A spin-1 Coulomb problem with Rashba coupling, in a Zeeman field

In effective atomic units, H = ½p² + 0.4(S_xp_y − S_yp_x) − S_z − 1/r, with spin-1 matrices S. Enclose E, the lowest level with J_z = L_z + S_z = 1 and odd parity in z, in the 3D continuum.

Bounds are rounded outwards (lower ones down, upper ones up). Gaps and percentages come from the printed numbers.

Without the attraction, H₀ has the lowest band ½p² − √((0.4p_y)² + (0.4p_x)² + 1²). At its minimum the spin lies along the field, and the energy is E₀ = −1.

Absorbing the coupling into a matrix gauge field costs at most (0.16 + 0.16)/2, so the diamagnetic inequality in z > 0 gives E ≥ −0.125 − 0.16 − 1 = −1.285. Giving 0.42p² to the attraction puts its lowest level in this sector, n = 2, at −0.125/0.84. Then the band of H₀ − 0.42p² starts at −1. Together, E ≥ −1.1489. From above, the trial function r e^(−λr) with nℓ, m, spin = 2p, 0, +1 has ⟨H⟩ = 0.5λ² − 0.5λ − 1, and λ = 0.5 gives E ≤ −1.125.

To prove E ≥ ε, show that H − ε has no negative eigenvalue. For a share t of the kinetic energy, write H − ε = [t(p² + λ²)/2 − 1/r] + W. The bracket is diagonal in the Sturmians, which are Coulomb functions with the common exponent λ and ⟨1/r⟩ = 1. Its entries are tλn − 1, with n = radial nodes + ℓ + 1, so only the first few are negative. If W ≥ 0, then W ≥ WP(PWP)⁻¹PW for any projector P (Aronszajn), and with P on a few Sturmians that leaves a finite matrix. For one function φ, with w = ⟨s, Wφ⟩ on each Sturmian s, the determinant changes sign, so that one negative eigenvalue is lifted, if ⟨φ, Wφ⟩ + Σw²/(tλn − 1) < 0. Sturmians left out of a table have w = 0.

Take t = 0.81, λ = 0.6 and ε = −1.147. Then the band of H₀ − 0.405p² starts at −1. That is at least ε + tλ²/2 = −1.0012, so W ≥ 0. For the single Sturmian φ with nℓ, m, spin = 2p, 0, +1,
  Wφ = [0.228/r + 0.967 + 0.4(S_xp_y − S_yp_x) − S_z]φ.
The table has each operator's element between s and φ at λ = 1. By scaling, w is their sum with the weights 0.967/0.6 ≈ 1.6117, 0.4 and −1/0.6 ≈ −1.6667, plus 0.228 for s = φ.
s (nℓ, m, spin) | overlap | S_xp_y − S_yp_x | S_z | w | tλn − 1 | w²/(tλn − 1)
2p, 0, +1 | 2 | 0 | 2 | 0.1180 | −0.028 | −0.4973
3p, 0, +1 | −1 | 0 | −1 | 0.05500 | 0.458 | 0.006605
3d, 1, 0 | 0 | −1 | 0 | −0.4000 | 0.458 | 0.3493
The last column and ⟨φ, Wφ⟩ = 0.1180 add up to −0.023 < 0. That lifts the bracket's only negative entry, so E ≥ −1.147.

A mixture φ = Σ c·s does better, at t = 0.73, λ = 0.6 and ε = −1.135. Then the band of H₀ − 0.365p² starts at −1. That covers ε + tλ²/2 = −1.0036. With ⟨X⟩ for ⟨s, Xφ⟩ at λ = 0.6,
  w = ⟨s, Wφ⟩ = 0.162·n·c + 0.955⟨1⟩ + 0.4⟨S_xp_y − S_yp_x⟩ − ⟨S_z⟩.
s (nℓ, m, spin) | c | ⟨1⟩ | ⟨S_xp_y − S_yp_x⟩ | ⟨S_z⟩ | w | tλn − 1 | w²/(tλn − 1)
2p, 0, +1 | 15 | 53.33 | −1.000 | 53.33 | 2.060 | −0.124 | −34.22
3p, 0, +1 | −2 | −35.00 | 0 | −35.00 | 0.6030 | 0.314 | 1.158
3d, 1, 0 | 1 | 5.000 | −15.00 | 0 | −0.7390 | 0.314 | 1.739
4p, 0, +1 | 0 | 5.270 | 0.3162 | 5.270 | −0.1107 | 0.752 | 0.016
4d, 1, 0 | 0 | −2.041 | 2.449 | 0 | −0.9696 | 0.752 | 1.250
4f, 2, −1 | 0 | 0 | −1.732 | 0 | −0.6928 | 0.752 | 0.6383
4f, 0, +1 | 0 | 0 | −0.9487 | 0 | −0.3795 | 0.752 | 0.19
Here Σ cw = 28.96 and the last column sums to −29.23. Their total is negative, so E ≥ −1.135.

Now P takes all Sturmians with n ≤ N. The upper bound is Rayleigh–Ritz's in the same shells, with its own λ, and both are checked in interval arithmetic.
N | functions | λ | t | lower | upper | gap/binding | seconds, given λ
2 | 1 | 0.6 | 0.81 | −1.147 | −1.1250 | 0.17 | 0.009
3 | 3 | 0.55 | 0.85 | −1.1341 | −1.13205 | 0.015 | 0.009
4 | 7 | 0.55 | 0.85 | −1.13284 | −1.13244 | 0.0030 | 0.009
6 | 19 | 0.8 | 0.41 | −1.1325838 | −1.1325760 | 5.9e-5 | 0.01
8 | 37 | 0.8 | 0.41 | −1.132580387 | −1.132580331 | 4.2e-7 | 0.01
The binding energy obeys 0.132580331 ≤ E₀ − E ≤ 0.132580387, and relative gaps use its lower end. The earlier lower bounds fall short of the best upper one by 115% (diamagnetic inequality), 12% (shared kinetic energy), 11% (one-function projection) and 1.8% (mixture).

Perturbation theory from −1/8 adds −1 at first order, and −0.08 (ℓ = 2) at second order. Its total, −1.2050, is below the best lower bound by 55% of the binding energy.

Keeping only the lowest angular momenta, at N = 6 and the same λ, with t searched afresh:
max ℓ | its weight in ψ at N = 8 (uncertified) | lower | upper
1 | 0.9914 | −1.175 | −1.1249
2 | 0.0071 | −1.1350 | −1.13229
3 | 0.0014 | −1.13269 | −1.132563
4 | 1.1e-5 | −1.1325855 | −1.1325756

The best Ritz function's moments (uncertified), with the first trial's in brackets, are ⟨1/r⟩ ≈ 0.263 (0.250), ⟨r⟩ ≈ 4.74 (5.00), ⟨S_xp_y − S_yp_x⟩ ≈ −0.0410 (0) and ⟨S_z⟩ ≈ 0.993 (1.00).

Other levels, bounded the same way:
sector | level | lower | upper | level − E ≥ | ≤
J_z = 1, even in z | 1 | −1.53004 | −1.53003 | −0.39746 | −0.39744
J_z = 0, even in z | 1 | −1.15351 | −1.15350 | −0.02093 | −0.02091
J_z = 2, even in z | 1 | −1.14056 | −1.14055 | −0.00798 | −0.00796

Varying the Zeeman field:
Zeeman field | E₀ | binding at least | at most
0 | −0.08 | 0.13744 | 0.13745
0.5 | −0.5 | 0.13945 | 0.13946
1 | −1 | 0.13258 | 0.13259
2 | −2 | 0.12888 | 0.12889
4 | −4 | 0.12696 | 0.12697
So the binding energy isn't monotonic in it.